Three lower bounds compared for a linear-plus-quadratic potential in three dimensions

(a) A particle in three dimensions has H = −∇² + V with V = r²/10 − r/4 (ħ²/2m = 1). E₀ is its lowest energy. Bound E₀ by a solvable potential, by a factorization and by Temple's inequality.
(b) As in (a), with V = r²/10 − r/2.

Bounds are rounded outwards (lower ones down, upper ones up), and energy variances are rounded up. Gaps, percentages and ratios of misses come from the rounded numbers as printed.

(a) The ground state has no node, so work among radial states. Here ∇²ψ = ψ″ + 2ψ′/r, with weight r².

The harmonic potential V₀ = 49r²/1024 has levels eₙ = (7/32)(4n + 3). Since
  V − V₀ + 80/267 = 267r²/5120 − r/4 + 80/267 = (267/5120)(r − 640/267)² ≥ 0
min–max gives E₀ ≥ 21/32 − 80/267 = 3047/8544.

For real W(r), integrating ‖ψ′ + Wψ‖² by parts gives H = A†A + U, with A = d/dr + W and U = V + div W − W², where div W = W′ + 2W/r (it is enough to treat ψ that vanish near r = 0). As A†A ≥ 0, E₀ ≥ inf U, and a number lies under U if the difference can be written with no negative term. With W = kr + b + a/r, U = (1/10 − k²)r² − (2bk + 1/4)r − 2ak − b² + 3k + (2b − 2ab)/r + (a − a²)/r², and inf U is largest near a = 0.108, b = −0.180 and k = 0.282. For W = 7r/25 − 17/100 + 1/(10r),
  div W = 21/25 − 17/(50r) + 1/(10r²) and W² = 49r²/625 − 119r/1250 + 849/10000 − 17/(500r) + 1/(100r²)
  U = 27r²/1250 − 387r/2500 + 7551/10000 − 153/(500r) + 9/(100r²)
  r²(U − 393/1000) = 27r⁴/1250 − 387r³/2500 + 3621r²/10000 − 153r/500 + 9/100 = (27/1250)(r − 35/12)²(r − 2/3)² + (3/4000)(r − 10/3)² ≥ 0
so E₀ ≥ 393/1000 = 0.393.

Let E₁ be the next level in this sector. The harmonic potential V₀ = r²/16 has levels eₙ = (1/4)(4n + 3). Since
  V − V₀ + 5/12 = 3r²/80 − r/4 + 5/12 = (3/80)(r − 10/3)² ≥ 0
min–max gives E₁ ≥ 7/4 − 5/12 = 4/3. If E₁ ≥ ρ, then (H − E₀)(H − ρ) ≥ 0, so a state of mean energy η < ρ and variance σ² gives Temple's bounds η − σ²/(ρ − η) ≤ E₀ ≤ η.

For ψ = (1 + 2r)φ with φ = e^(−r), Hψ = (r³/5 − 2r²/5 − 9r/4 + 7 − 2/r)φ. Averaging over the normalized φ², ⟨rⁿ⁺¹⟩/⟨rⁿ⟩ = (n + 3)/2, so ⟨1/r²⟩ = 2, ⟨1/r⟩ = 1, ⟨r⟩ = 3/2, ⟨r²⟩ = 3, ⟨r³⟩ = 15/2, ⟨r⁴⟩ = 45/2, ⟨r⁵⟩ = 315/4 and ⟨r⁶⟩ = 315. Then
  ‖ψ‖² = ⟨4r² + 4r + 1⟩ = 12 + 6 + 1 = 19
  (ψ, Hψ) = ⟨2r⁴/5 − 3r³/5 − 49r²/10 + 47r/4 + 3 − 2/r⟩ = 9 − 9/2 − 147/10 + 141/8 + 3 − 2 = 337/40
  ‖Hψ‖² = ⟨r⁶/25 − 4r⁵/25 − 37r⁴/50 + 23r³/5 − 107r²/80 − 299r/10 + 58 − 28/r + 4/r²⟩ = 63/5 − 63/5 − 333/20 + 69/2 − 321/80 − 897/20 + 58 − 28 + 8 = 559/80
so η = (337/40)/19 = 337/760 and σ² = (559/80)/19 − (337/760)² < 0.172. Thus E₀ ≥ 337/760 − 0.172/(4/3 − 337/760) > 0.250.

So 0.393 ≤ E₀ ≤ 0.444, a gap of 9.1% of the zero-point energy (0.563). Numerically (uncertified) E₀ ≈ 0.4072. On the same scale the lower bounds 0.356, 0.393 and 0.250 miss it by 9.1%, 2.5% and 28%, and the upper by 6.5%. Here the factorization comes 0.0512/0.0142 ≈ 3.6 times closer than the solvable potential.

(b) The harmonic potential V₀ = r²/36 has levels eₙ = (1/6)(4n + 3). Since
  V − V₀ + 45/52 = 13r²/180 − r/2 + 45/52 = (13/180)(r − 45/13)² ≥ 0
min–max gives E₀ ≥ 1/2 − 45/52 = −19/52.

With W = kr + b + a/r, U = (1/10 − k²)r² − (2bk + 1/2)r − 2ak − b² + 3k + (2b − 2ab)/r + (a − a²)/r², and inf U is largest near a = 0.393, b = −0.536 and k = 0.277. For W = 9r/32 − 9/16 + 7/(16r),
  div W = 27/32 − 9/(8r) + 7/(16r²) and W² = 81r²/1024 − 81r/256 + 9/16 − 63/(128r) + 49/(256r²)
  U = 107r²/5120 − 47r/256 + 9/32 − 81/(128r) + 63/(256r²)
  r²(U + 43/160) = 107r⁴/5120 − 47r³/256 + 11r²/20 − 81r/128 + 63/256 = (r − 1)²[(107/5120)(r − 363/107)² + 273/54784] + 3/5120 ≥ 0
so E₀ ≥ −43/160 > −0.269.

The harmonic potential V₀ = r²/25 has levels eₙ = (1/5)(4n + 3). Since
  V − V₀ + 25/24 = 3r²/50 − r/2 + 25/24 = (3/50)(r − 25/6)² ≥ 0
min–max gives E₁ ≥ 7/5 − 25/24 = 43/120 > 1/3.

For ψ = (1 + r)φ with φ = e^(−3r/4), Hψ = (r³/10 − 2r²/5 − 17r/16 + 39/16 − 1/(2r))φ. Averaging over the normalized φ², ⟨rⁿ⁺¹⟩/⟨rⁿ⟩ = 2(n + 3)/3, so ⟨1/r²⟩ = 9/8, ⟨1/r⟩ = 3/4, ⟨r⟩ = 2, ⟨r²⟩ = 16/3, ⟨r³⟩ = 160/9, ⟨r⁴⟩ = 640/9, ⟨r⁵⟩ = 8960/27 and ⟨r⁶⟩ = 143360/81. Then
  ‖ψ‖² = ⟨r² + 2r + 1⟩ = 16/3 + 4 + 1 = 31/3
  (ψ, Hψ) = ⟨r⁴/10 − 3r³/10 − 117r²/80 + 11r/8 + 31/16 − 1/(2r)⟩ = 64/9 − 16/3 − 39/5 + 11/4 + 31/16 − 3/8 = −1231/720
  ‖Hψ‖² = ⟨r⁶/100 − 2r⁵/25 − 21r⁴/400 + 107r³/80 − 1179r²/1280 − 3059r/640 + 1793/256 − 39/(16r) + 1/(4r²)⟩ = 7168/405 − 3584/135 − 56/15 + 214/9 − 393/80 − 3059/320 + 1793/256 − 117/64 + 9/32 = 45209/20736
so η = (−1231/720)/(31/3) = −1231/7440 and σ² = (45209/20736)/(31/3) − (1231/7440)² < 0.184. Thus E₀ ≥ −1231/7440 − 0.184/(1/3 + 1231/7440) > −0.535.

So −0.269 ≤ E₀ ≤ −0.165, a gap of 27% of the zero-point energy (0.379). Numerically (uncertified) E₀ ≈ −0.2460. On the same scale the lower bounds −0.366, −0.269 and −0.535 miss it by 32%, 6.1% and 76%, and the upper by 21%. Here the factorization comes 0.12/0.023 ≈ 5.2 times closer than the solvable potential.